A sum of squares for the Hubbard model on a tetrahedron

The operator cᵢσ removes an electron of spin σ, with nᵢσ = c†ᵢσcᵢσ and nᵢ = nᵢ↑ + nᵢ↓. Summing over both spins, over all sites and over the bonds 1–2, 1–3, 1–4, 2–3, 2–4, 3–4, H = −Σ t(c†ᵢσcⱼσ + h.c.) + Σ U nᵢ↑nᵢ↓. There are N particles. Enclose the lowest eigenvalue E₀ for
  t = −2 on 1–4, 2–3 and 2 elsewhere; U = 3; N = 5

Bounds are rounded outwards (lower ones down, upper ones up). Unless stated otherwise, percentages come from the rounded numbers as printed.

The aim is to write the energy as a constant plus squares A†A, whose means cannot be negative. H is unchanged by complex conjugation, ↑ ↔ ↓ and the site permutations (1 2 4 3) and (1 4). Average the ground state over the group that these generate, and write ≃ between operators that then have equal means. Then H ≃ −32c†₁↑c₂↑ + 16c†₁↑c₄↑ + 12n₁↑n₁↓. Take
  A₁ = 3c₁↑ − 4c₂↑ − 3c₃↑ + 4c₄↑ + n₁↓c₁↑ − n₃↓c₃↑
    A₁†A₁ = 9n₁↑ + 16n₂↑ + 9n₃↑ + 16n₄↑ + 7n₁↑n₁↓ + 7n₃↑n₃↓ − (12c†₁↑c₂↑ + 9c†₁↑c₃↑ − 12c†₁↑c₄↑ − 12c†₂↑c₃↑ + 16c†₂↑c₄↑ + 12c†₃↑c₄↑ + 4n₁↓c†₁↑c₂↑ + 3n₁↓c†₁↑c₃↑ − 4n₁↓c†₁↑c₄↑ + 3n₃↓c†₁↑c₃↑ − 4n₃↓c†₂↑c₃↑ + 4n₃↓c†₃↑c₄↑ + n₁↓n₃↓c†₁↑c₃↑ + h.c.) ≃ 50n₁↑ − 98c†₁↑c₂↑ + 48c†₁↑c₄↑ + 14n₁↑n₁↓ − 28n₁↑c†₁↓c₂↓ + 16n₁↑c†₁↓c₄↓ − 2n₁↑n₂↑c†₁↓c₂↓
  A₂ = c†₁↑ − c†₂↑ − n₁↓c†₁↑ + n₂↓c†₂↑
    A₂†A₂ = 2 − n₁↑ − n₁↓ − n₂↑ − n₂↓ + n₁↑n₁↓ + n₂↑n₂↓ + (c†₁↑c₂↑ − n₁↓c†₁↑c₂↑ − n₂↓c†₁↑c₂↑ + n₁↓n₂↓c†₁↑c₂↑ + h.c.) ≃ 2 − 4n₁↑ + 2c†₁↑c₂↑ + 2n₁↑n₁↓ − 4n₁↑c†₁↓c₂↓ + 2n₁↑n₂↑c†₁↓c₂↓
  A₃ = c†₁↓c†₂↑ − 4c†₂↑c†₂↓ + c†₂↑c†₃↓ − c†₂↑c†₄↓ (a Q condition, as squares of pairs c†c† are called)
    A₃†A₃ = 19 − n₁↓ − 19n₂↑ − 16n₂↓ − n₃↓ − n₄↓ + n₁↓n₂↑ + 16n₂↑n₂↓ + n₂↑n₃↓ + n₂↑n₄↓ − (4c†₁↓c₂↓ − c†₁↓c₃↓ + c†₁↓c₄↓ − 4c†₂↓c₃↓ + 4c†₂↓c₄↓ − c†₃↓c₄↓ − 4n₂↑c†₁↓c₂↓ + n₂↑c†₁↓c₃↓ − n₂↑c†₁↓c₄↓ + 4n₂↑c†₂↓c₃↓ − 4n₂↑c†₂↓c₄↓ + n₂↑c†₃↓c₄↓ + h.c.) ≃ 19 − 38n₁↑ − 12c†₁↑c₂↑ + 6c†₁↑c₄↑ + 16n₁↑n₁↓ + 2n₁↑n₂↓ + n₁↑n₄↓ + 16n₁↑c†₁↓c₂↓ − 8n₁↑c†₁↓c₄↓ + 2n₁↑c†₂↓c₃↓ − 4n₂↑c†₁↓c₃↓
  A₄ = c†₃↑c₁↓ − c†₃↑c₂↓ + c†₃↑c₄↓ (a G condition, as squares of one-body operators are called)
    A₄†A₄ = n₁↓ + n₂↓ + n₄↓ − n₁↓n₃↑ − n₂↓n₃↑ − n₃↑n₄↓ − (c†₁↓c₂↓ − c†₁↓c₄↓ + c†₂↓c₄↓ − n₃↑c†₁↓c₂↓ + n₃↑c†₁↓c₄↓ − n₃↑c†₂↓c₄↓ + h.c.) ≃ 3n₁↑ − 4c†₁↑c₂↑ + 2c†₁↑c₄↑ − 2n₁↑n₂↓ − n₁↑n₄↓ − 2n₁↑c†₂↓c₃↓ + 4n₂↑c†₁↓c₃↓
  (Σn − 5) ≃ −5 + 8n₁↑, whose mean is 0
Let W = A₁†A₁ + A₂†A₂ + 2A₃†A₃ + 2A₄†A₄ + 3(Σn − 5), and compare it with the energy term by term:
operator | coefficient in W | in 4H
c†₁↑c₂↑ | −98 + 2 + 2·(−12) + 2·(−4) = −128 | −128
c†₁↑c₄↑ | 48 + 2·6 + 2·2 = 64 | 64
n₁↑n₁↓ | 14 + 2 + 2·16 = 48 | 48
n₁↑ | 50 − 4 + 2·(−38) + 2·3 + 3·8 = 0 | 0
n₁↑c†₁↓c₂↓ | −28 − 4 + 2·16 = 0 | 0
n₁↑c†₁↓c₄↓ | 16 + 2·(−8) = 0 | 0
n₁↑n₂↑c†₁↓c₂↓ | −2 + 2 = 0 | 0
n₁↑n₂↓ | 2·2 + 2·(−2) = 0 | 0
n₂↑c†₁↓c₃↓ | 2·(−4) + 2·4 = 0 | 0
n₁↑c†₂↓c₃↓ | 2·2 + 2·(−2) = 0 | 0
n₁↑n₄↓ | 2 + 2·(−1) = 0 | 0
1 | 2 + 2·19 + 3·(−5) = 25 | 0
So 4H ≃ W − 25. As ⟨W⟩ ≥ 0, E₀ ≥ −25/4 = −6.25.

For an upper bound, take the state (unnormalized; a ket lists its sites' occupations 0, ↑, ↓ or 2, and its own creation operators stand in the order of those sites, ↑ before ↓):
  3|22↑0⟩ + 3|220↑⟩ + 2|2↑20⟩ − 3|2↑↓↑⟩ + 4|2↓↑↑⟩ + 2|202↑⟩ − 2|↑220⟩ + 3|↑2↓↑⟩ + 3|↑↓2↑⟩ − 4|↓2↑↑⟩ − 3|↓↑2↑⟩ + 2|022↑⟩ on sites 1, 2, 3 and 4, with ⟨c†₁↑c₂↑⟩ = 14/51, ⟨c†₁↓c₂↓⟩ = 25/102, ⟨c†₁↑c₃↑⟩ = 9/34, ⟨c†₁↓c₃↓⟩ = 35/102, ⟨c†₁↑c₄↑⟩ = −11/51, ⟨c†₁↓c₄↓⟩ = ⟨c†₂↓c₄↓⟩ = ⟨c†₃↓c₄↓⟩ = ⟨n₄↑n₄↓⟩ = 0, ⟨c†₂↑c₃↑⟩ = −9/34, ⟨c†₂↓c₃↓⟩ = −35/102, ⟨c†₂↑c₄↑⟩ = 11/51, ⟨c†₃↑c₄↑⟩ = 7/34, ⟨n₁↑n₁↓⟩ = ⟨n₂↑n₂↓⟩ = 1/2, ⟨n₃↑n₃↓⟩ = 1/3
This gives −4·(14/51) − 4·(25/102) − 4·(9/34) − 4·(35/102) + 4·(−11/51) + 4·(−9/34) + 4·(−35/102) − 4·(11/51) − 4·(7/34) = −484/51 from the hopping and 6·(1/2) + 3·(1/3) = 4 from the interaction. So ⟨H⟩ = −280/51 ≤ −5.4901.

Hence −6.25 ≤ E₀ ≤ −5.4901, a gap of 8.0% of the energy that the trial state gains by hopping (9.490). Numerically (uncertified) E₀ ≈ −5.7039, so the lower bound has 72% of the slack. Of the unrounded lower bound's slack in the ground state, in shares rounded to add up, the squares in turn hold 22%, 10%, 50%, 18%.